Bazley's matrices for the lowest Pᵒ state of two particles of masses 3/2 and 1 around a charge 6

In the continuum, with a fixed nucleus, in units of 1/6 bohr and 36 hartree,
H = p₁²/3 + p₂²/2 − 1/r₁ − 1/r₂ + 1/(6r₁₂).
Bound E, the bottom of the spectrum with L = 1 and odd parity.

Final and intermediate bounds are rounded outwards (lower ones down, upper ones up), with their coefficients rounded in the safe direction. Gaps come from the printed bounds.

1. No repulsion. The lowest Pᵒ levels Eₖ are −7/8 (1s2p), −29/36 (1s3p), −25/32 (1s4p) and −77/100 (1s5p), with the continuum at −3/4, so E ≥ −0.875. The radial functions, before normalizing, are
1s of particle 1: e^(−3r/2); 2p of particle 2: r·e^(−r/2); 3p of particle 2: (6r − r²)e^(−r/3); 4p of particle 2: (80r − 20r² + r³)e^(−r/4).

2. The matrix B of r₁₂. With x < y the two radii, r₁₂'s Legendre series contains (x²/(3y) + y)P₀. Call the radial integrals Dₖ. For example, particle 1's 1s cloud, spherically averaged, lies at a mean distance r + 4/(9r) − (4/(9r) + 1/3)e^(−3r) from a point at radius r.
B₁₁ = D₀ ≈ 5.11035
B₁₂ = D₀ ≈ −1.74260
B₂₂ = D₀ ≈ 12.5491
B₁₃ = D₀ ≈ −0.725190
B₂₃ = D₀ ≈ −3.74634
B₃₃ = D₀ ≈ 23.0277

3. Projecting the repulsion. On any span of these states, 1/(6r₁₂) ≥ B⁻¹/6 by Cauchy–Schwarz, while states outside it keep at least the next bare level. With 1s2p alone, B₁₁ ≤ 5.1104 gives E ≥ min(−7/8 + 1/(6·5.1104), −29/36) ≥ −0.84239.
For more states, let M = 6B + diag(1/(Eₖ − e)). By Sylvester's law of inertia, the projected operator has as many levels below e as there are Eₖ < e, less the number of M's negative pivots. Each M below comes from the rounded B, and its pivots have the same signs with the exact B.
With 1s3p added, at e = −0.84123, above one bare level, M ≈ [1.05002, −10.45560; −10.45560, 103.3259] has pivots 1.05, −0.79. So E ≥ −0.84123.
With 1s4p added, at e = −0.84090, above one bare level, M ≈ [1.33659, −10.45560, −4.351140; −10.45560, 103.5876, −22.47804; −4.351140, −22.47804, 154.9307] has pivots 1.34, 21.8, −5.76. So E ≥ −0.84090.
Likewise, at e = −0.79063, above two bare levels, M ≈ [18.80955, −10.45560, −4.351140; −10.45560, 8.2954, −22.47804; −4.351140, −22.47804, 244.7760] has pivots 18.8, 2.48, −5.82, so the second Pᵒ level is at least −0.79063.

4. A trial state. Couple the orbitals e^(−7r) (s) and r·e^(−2r) (p), which have ⟨p²⟩ = 49 and 4, and ⟨1/r⟩ = 7 and 1.
The first has the potential 1/r − (1/r + 7)e^(−14r), which over the second's radial density (128r⁴/3)e^(−4r) gives F⁰ ≈ 1 − 0.002439 − 0.003793 = 0.993768.
Multiplying the exponents by t gives ⟨H⟩ ≤ 18.33334t² − 7.834372t, whose minimum at t ≈ 0.2137 proves E ≤ −0.83696.

Result: −0.8409 ≤ E ≤ −0.83696. Relative to the trial energy's rise above step 1, 0.03804, the gaps are 14.3% (one state), 11.2% (two states) and 10.4% (three states). Removing the outer particle within this sector takes between 3.13 and 3.28 hartrees.

Second case. With a fixed nucleus, in units of 1/10 bohr and 100 hartree,
H = p₁²/3 + p₂²/2 − 1/r₁ − 1/r₂ + 1/(10r₁₂).

1. No repulsion. As in the last case.

2. The matrix B of r₁₂. As in the last case.

3. Projecting the repulsion. On any span of these states, 1/(10r₁₂) ≥ B⁻¹/10 by Cauchy–Schwarz, while states outside it keep at least the next bare level. With 1s2p alone, B₁₁ ≤ 5.1104 gives E ≥ min(−7/8 + 1/(10·5.1104), −29/36) ≥ −0.85544.
For more states, let M = 10B + diag(1/(Eₖ − e)).
With 1s3p added, at e = −0.85461, above one bare level, M ≈ [2.05985, −17.42600; −17.42600, 145.8765] has pivots 2.06, −1.54. So E ≥ −0.85461.
With 1s4p added, at e = −0.85436, above one bare level, M ≈ [2.65389, −17.42600, −7.251900; −17.42600, 145.9809, −37.46340; −7.251900, −37.46340, 243.9550] has pivots 2.65, 31.6, −5.24. So E ≥ −0.85436.
Likewise, at e = −0.79663, above two bare levels, M ≈ [38.34352, −17.42600, −7.251900; −17.42600, 13.4532, −37.46340; −7.251900, −37.46340, 295.2965] has pivots 38.3, 5.53, −6.30, so the second Pᵒ level is at least −0.79663.

4. A trial state. Couple the orbitals e^(−10r) (s) and r·e^(−3r) (p), which have ⟨p²⟩ = 100 and 9, and ⟨1/r⟩ = 10 and 3/2.
The first has the potential 1/r − (1/r + 10)e^(−20r), which over the second's radial density 324r⁴e^(−6r) gives F⁰ ≈ 3/2 − 0.004254 − 0.006545 = 1.489201.
Multiplying the exponents by t gives ⟨H⟩ ≤ 37.83334t² − 11.35107t, whose minimum at t ≈ 0.1500 proves E ≤ −0.85141.

Result: −0.85436 ≤ E ≤ −0.85141. Relative to the trial energy's rise above step 1, 0.02359, the gaps are 17.1% (one state), 13.6% (two states) and 12.5% (three states). Removing the outer particle within this sector takes between 10.14 and 10.44 hartrees.

Third case. With a fixed nucleus, in units of 1/20 bohr and 400 hartree,
H = p₁²/3 + p₂²/2 − 1/r₁ − 1/r₂ + 1/(20r₁₂).

1. No repulsion. As in the last case.

2. The matrix B of r₁₂. As in the last case.

3. Projecting the repulsion. On any span of these states, 1/(20r₁₂) ≥ B⁻¹/20 by Cauchy–Schwarz, while states outside it keep at least the next bare level. With 1s2p alone, B₁₁ ≤ 5.1104 gives E ≥ min(−7/8 + 1/(20·5.1104), −29/36) = −5527/6388 ≥ −0.865217.
For more states, let M = 20B + diag(1/(Eₖ − e)).
With 1s3p added, at e = −0.864763, above one bare level, M ≈ [4.52213, −34.85200; −34.85200, 267.8718] has pivots 4.52, −0.73. So E ≥ −0.864763.
With 1s4p added, at e = −0.864624, above one bare level, M ≈ [5.83075, −34.85200, −14.503800; −34.85200, 267.9115, −74.92680; −14.503800, −74.92680, 472.5481] has pivots 5.83, 59.6, −1.86. So E ≥ −0.864624.
Likewise, at e = −0.801102, above two bare levels, M ≈ [88.67483, −34.85200, −14.503800; −34.85200, 26.4423, −74.92680; −14.503800, −74.92680, 510.9268] has pivots 88.7, 12.7, −1.53, so the second Pᵒ level is at least −0.801102.

4. A trial state. Couple the orbitals e^(−19r) (s) and r·e^(−6r) (p), which have ⟨p²⟩ = 361 and 36, and ⟨1/r⟩ = 19 and 3.
The first has the potential 1/r − (1/r + 19)e^(−38r), which over the second's radial density 10368r⁴e^(−12r) gives F⁰ ≈ 3 − 0.00995 − 0.01513 = 2.97492.
Multiplying the exponents by t gives ⟨H⟩ ≤ 138.3334t² − 21.85125t, whose minimum at t ≈ 0.07898 proves E ≤ −0.862910.

Result: −0.864624 ≤ E ≤ −0.862910. Relative to the trial energy's rise above step 1, 0.01209, the gaps are 19.1% (one state), 15.3% (two states) and 14.2% (three states). Removing the outer particle within this sector takes between 45.16 and 45.85 hartrees.